Order of two Bloch levels at k = (1, 0, 1/2) in a base-centred orthorhombic lattice with space group Cmce

A particle in the infinite continuum has H = −∇² + V, with

V = 2.5 C₁ − 2.5 C₂
C₁ = cos x cos y cos z
C₂ = cos x sin y sin 2z

The coordinates are the phases bᵢ·r of the conventional cell's reciprocal basis, so ∇² = ∂x² + 1.5∂y² + 0.5∂z², with energies in units of ħ²b₁²/2m. Reciprocal vectors G = (h, j, l) have integer entries with h + j even, and |G|² = h² + 1.5j² + 0.5l².

At Bloch vector k = (1, 0, 1/2), sector A is even under (x, y, z) → (−x, y, z), and odd under (−x, −y, −z). Sector B is odd under (−x, y, z) and (x, −y, −z). Bound their lowest levels, E_A and E_B, and Δ = E_B − E_A.

Bounds are rounded outwards (lower ones down, upper ones up). Percentages, and bounds on Δ for this V, come from the printed numbers.

Term by term V ≥ −(2.5×1 + 2.5×1) = −5, and subdividing the cell proves V ≥ v = −3.13.

Sector A has symmetrized waves of kinetic energy 1.125, 1.625, 1.625, …, of which 19 are needed.

function | kinetic energy t | mean square
f₁ = cos x sin(z/2) | 1.125 | 1/4
f₂ = sin(y + z/2) | 1.625 | 1/2
f₃ = sin(y − z/2) | 1.625 | 1/2
f₄ = sin(y + 3z/2) | 2.625 | 1/2
f₅ = sin(y − 3z/2) | 2.625 | 1/2
f₆ = cos x sin(5z/2) | 4.125 | 1/4
f₇ = sin(y + 5z/2) | 4.625 | 1/2
f₈ = sin(y − 5z/2) | 4.625 | 1/2
f₉ = cos 2x sin(y + z/2) | 5.625 | 1/4
f₁₀ = cos 2x sin(y − z/2) | 5.625 | 1/4
f₁₁ = cos 2x sin(y + 3z/2) | 6.625 | 1/4
f₁₂ = cos 2x sin(y − 3z/2) | 6.625 | 1/4
f₁₃ = cos x sin(2y + z/2) | 7.125 | 1/4
f₁₄ = cos x sin(2y − z/2) | 7.125 | 1/4
f₁₅ = cos x sin(7z/2) | 7.125 | 1/4
f₁₆ = cos 2x sin(y + 5z/2) | 8.625 | 1/4
f₁₇ = cos 2x sin(y − 5z/2) | 8.625 | 1/4
f₁₈ = cos x sin(2y − 5z/2) | 10.125 | 1/4
f₁₉ = cos x sin(2y − 7z/2) | 13.125 | 1/4

C₁f₁ = −(1/8) f₂ + (1/8) f₃ + (1/8) f₄ − (1/8) f₅ − (1/8) f₉ + (1/8) f₁₀ + (1/8) f₁₁ − (1/8) f₁₂
C₂f₁ = (1/8) f₄ + (1/8) f₅ − (1/8) f₇ − (1/8) f₈ + (1/8) f₁₁ + (1/8) f₁₂ − (1/8) f₁₆ − (1/8) f₁₇
Vf₁ = −0.3125 f₂ + 0.3125 f₃ − 0.625 f₅ + 0.3125 f₇ + 0.3125 f₈ − 0.3125 f₉ + 0.3125 f₁₀ − 0.625 f₁₂ + 0.3125 f₁₆ + 0.3125 f₁₇
C₁f₅ = −(1/4) f₁ − (1/4) f₆ + (1/4) f₁₄ + (1/4) f₁₈
C₂f₅ = (1/4) f₁ − (1/4) f₁₃ + (1/4) f₁₅ + (1/4) f₁₉
Vf₅ = −1.25 f₁ − 0.625 f₆ + 0.625 f₁₃ + 0.625 f₁₄ − 0.625 f₁₅ + 0.625 f₁₈ − 0.625 f₁₉

So f₁ has energy θ = 1.125, and squared couplings (after normalization) w₂ = 0.3125²×2 = 0.1953125, w₃ = 0.3125²×2 = 0.1953125, w₅ = 0.625²×2 = 0.78125, w₇ = 0.3125²×2 = 0.1953125, w₈ = 0.3125²×2 = 0.1953125, w₉ = 0.3125² = 25/256, w₁₀ = 0.3125² = 25/256, w₁₂ = 0.625² = 0.390625, w₁₆ = 0.3125² = 25/256 and w₁₇ = 0.3125² = 25/256. Orthogonal to f₁ and f₅, H ≥ t + v ≥ 1.625 − 3.13 = −1.505. So E = −1.68 is a lower bound if the Schur complement of H − E on f₁ and f₅ is nonnegative. Each other function lowers that by at most the product of its couplings over t + v − E, which leaves 1/4 × [[a, b], [b, c]], with
a = 2.805 − 0.390625/0.175 − 0.390625/3.175 − 0.1953125/4.175 − 0.390625/5.175 − 0.1953125/7.175 ≥ 0.3
c = 8.61 − 0.390625/2.675 − 1.171875/5.675 − 0.390625/8.675 − 0.390625/11.675 ≥ 8.178
b = −1.25
As a > 0 and ac ≥ b², E_A ≥ −1.68. From above, f₁ + u f₅ has energy (1.125 − 2.5 u + 5.25 u²)/(1 + 2 u²), and u = 0.33 gives E_A ≤ 0.72.

Sector B starts at t = 1.125, 2.125, 4.125, …, of which 20 are needed.

function | t | mean square
g₁ = sin x sin(z/2) | 1.125 | 1/4
g₂ = sin x sin(5z/2) | 4.125 | 1/4
g₃ = sin 2x sin(y + z/2) | 5.625 | 1/4
g₄ = sin 2x sin(y − z/2) | 5.625 | 1/4
g₅ = sin 2x sin(y + 3z/2) | 6.625 | 1/4
g₆ = sin 2x sin(y − 3z/2) | 6.625 | 1/4
g₇ = sin x sin(2y + z/2) | 7.125 | 1/4
g₈ = sin x sin(2y − z/2) | 7.125 | 1/4
g₉ = sin x sin(7z/2) | 7.125 | 1/4
g₁₀ = sin 2x sin(y + 5z/2) | 8.625 | 1/4
g₁₁ = sin 2x sin(y − 5z/2) | 8.625 | 1/4
g₁₂ = sin 3x sin(z/2) | 9.125 | 1/4
g₁₃ = sin x sin(2y − 5z/2) | 10.125 | 1/4
g₁₄ = sin 3x sin(5z/2) | 12.125 | 1/4
g₁₅ = sin x sin(2y − 7z/2) | 13.125 | 1/4
g₁₆ = sin 3x sin(2y + z/2) | 15.125 | 1/4
g₁₇ = sin 3x sin(2y − z/2) | 15.125 | 1/4
g₁₈ = sin 3x sin(7z/2) | 15.125 | 1/4
g₁₉ = sin 3x sin(2y − 5z/2) | 18.125 | 1/4
g₂₀ = sin 3x sin(2y − 7z/2) | 21.125 | 1/4

C₁g₁ = −(1/8) g₃ + (1/8) g₄ + (1/8) g₅ − (1/8) g₆
C₂g₁ = (1/8) g₅ + (1/8) g₆ − (1/8) g₁₀ − (1/8) g₁₁
Vg₁ = −0.3125 g₃ + 0.3125 g₄ − 0.625 g₆ + 0.3125 g₁₀ + 0.3125 g₁₁
C₁g₆ = −(1/8) g₁ − (1/8) g₂ + (1/8) g₈ − (1/8) g₁₂ + (1/8) g₁₃ − (1/8) g₁₄ + (1/8) g₁₇ + (1/8) g₁₉
C₂g₆ = (1/8) g₁ − (1/8) g₇ + (1/8) g₉ + (1/8) g₁₂ + (1/8) g₁₅ − (1/8) g₁₆ + (1/8) g₁₈ + (1/8) g₂₀
Vg₆ = −0.625 g₁ − 0.3125 g₂ + 0.3125 g₇ + 0.3125 g₈ − 0.3125 g₉ − 0.625 g₁₂ + 0.3125 g₁₃ − 0.3125 g₁₄ − 0.3125 g₁₅ + 0.3125 g₁₆ + 0.3125 g₁₇ − 0.3125 g₁₈ + 0.3125 g₁₉ − 0.3125 g₂₀

Here θ = 1.125, and w₃ = 0.3125² = 25/256, w₄ = 0.3125² = 25/256, w₆ = 0.625² = 0.390625, w₁₀ = 0.3125² = 25/256 and w₁₁ = 0.3125² = 25/256. Keeping g₁ and g₆, with E = −1.01 below 2.125 − 3.13:
a = 2.135 − 0.1953125/3.505 − 0.1953125/6.505 ≥ 2.049
c = 7.635 − (25/256)/2.005 − (75/256)/5.005 − 0.390625/7.005 − (25/256)/8.005 − (25/256)/10.005 − (25/256)/11.005 − (75/256)/13.005 − (25/256)/16.005 − (25/256)/19.005 ≥ 7.407
b = −0.625
As a > 0 and ac ≥ b², E_B ≥ −1.01. From above, g₁ + u g₆ has energy (1.125 − 1.25 u + 6.625 u²)/(1 + u²), and u = 0.11 gives E_B ≤ 1.06.

So far −1.73 ≤ Δ ≤ 2.74, which leaves the order open. Now let P project on a sector's n functions of least kinetic energy, listed above or not. Ritz's upper bound ignores the rest. Schur's lower bound keeps the couplings to them, but lowers V to −3.13 among them. Aronszajn's lowers W = V + 3.13 ≥ 0 to WP(PWP)⁻¹PW, and also bounds the second level, which Temple's inequality needs.

sector | n | Ritz (upper) | Schur | Aronszajn | Temple | (upper − best lower)/splitting | time
A | 1 | 1.13 | −1.71 | −1.53 | no bound | 328% | 5 ms
A | 3 | 0.71 | −1.32 | −1.06 | no bound | 218% | 5 ms
A | 7 | 0.38 | −0.04 | 0.02 | −4.09 | 44% | 5 ms
A | 16 | 0.227 | 0.140 | 0.148 | −0.676 | 9.7% | 6 ms
A | 36 | 0.1699 | 0.1681 | 0.1682 | 0.1329 | 0.21% | 8 ms
A | 84 | 0.168500 | 0.168465 | 0.168465 | 0.167179 | 0.0043% | 17 ms
A | 187 | 0.16846903 | 0.16846895 | 0.16846894 | 0.16846389 | 9.9×10⁻⁶% | 63 ms
B | 1 | 1.13 | −1.01 | −1.01 | no bound | 264% | 4 ms
B | 3 | 1.13 | 0.80 | 0.83 | −0.27 | 37% | 4 ms
B | 7 | 1.011 | 0.961 | 0.963 | 0.761 | 5.9% | 5 ms
B | 18 | 0.9819 | 0.9801 | 0.9801 | 0.9611 | 0.22% | 5 ms
B | 40 | 0.98071 | 0.98045 | 0.98046 | 0.97649 | 0.031% | 9 ms
B | 88 | 0.9804944 | 0.9804932 | 0.9804932 | 0.9804617 | 0.00015% | 19 ms

Hence 0.81202417 ≤ Δ ≤ 0.81202545, and A is lower. Among all the levels at this k (uncertified), E_A is shared by bands 1 and 2 and E_B is shared by bands 5 and 6.

First-order perturbation theory gives Δ = 0, missing the splitting. Second order gives 1.125 − 0.390625/0.5 − 0.78125/1.5 − 0.390625/3.5 − 0.1953125/4.5 − 0.390625/5.5 − 0.1953125/7.5 ≈ −0.42916 for A, which is provably too low, by about 74% of |Δ|. For B it gives 1.125 − 0.1953125/4.5 − 0.390625/5.5 − 0.1953125/7.5 ≈ 0.98453, which is provably too high, by about 0.50% of |Δ|.

By Hellmann–Feynman, ⟨C⟩ is a level's slope in that term's amplitude. Every term has mean 0 in f₁ and g₁. The means in the converged states are uncertified, and the last column is proved.

term | mean in state A | in state B | Δ without the term
C₁ | −0.39 | −0.07 | [0.328, 0.329]
C₂ | 0.18 | 0.05 | [0.649, 0.650]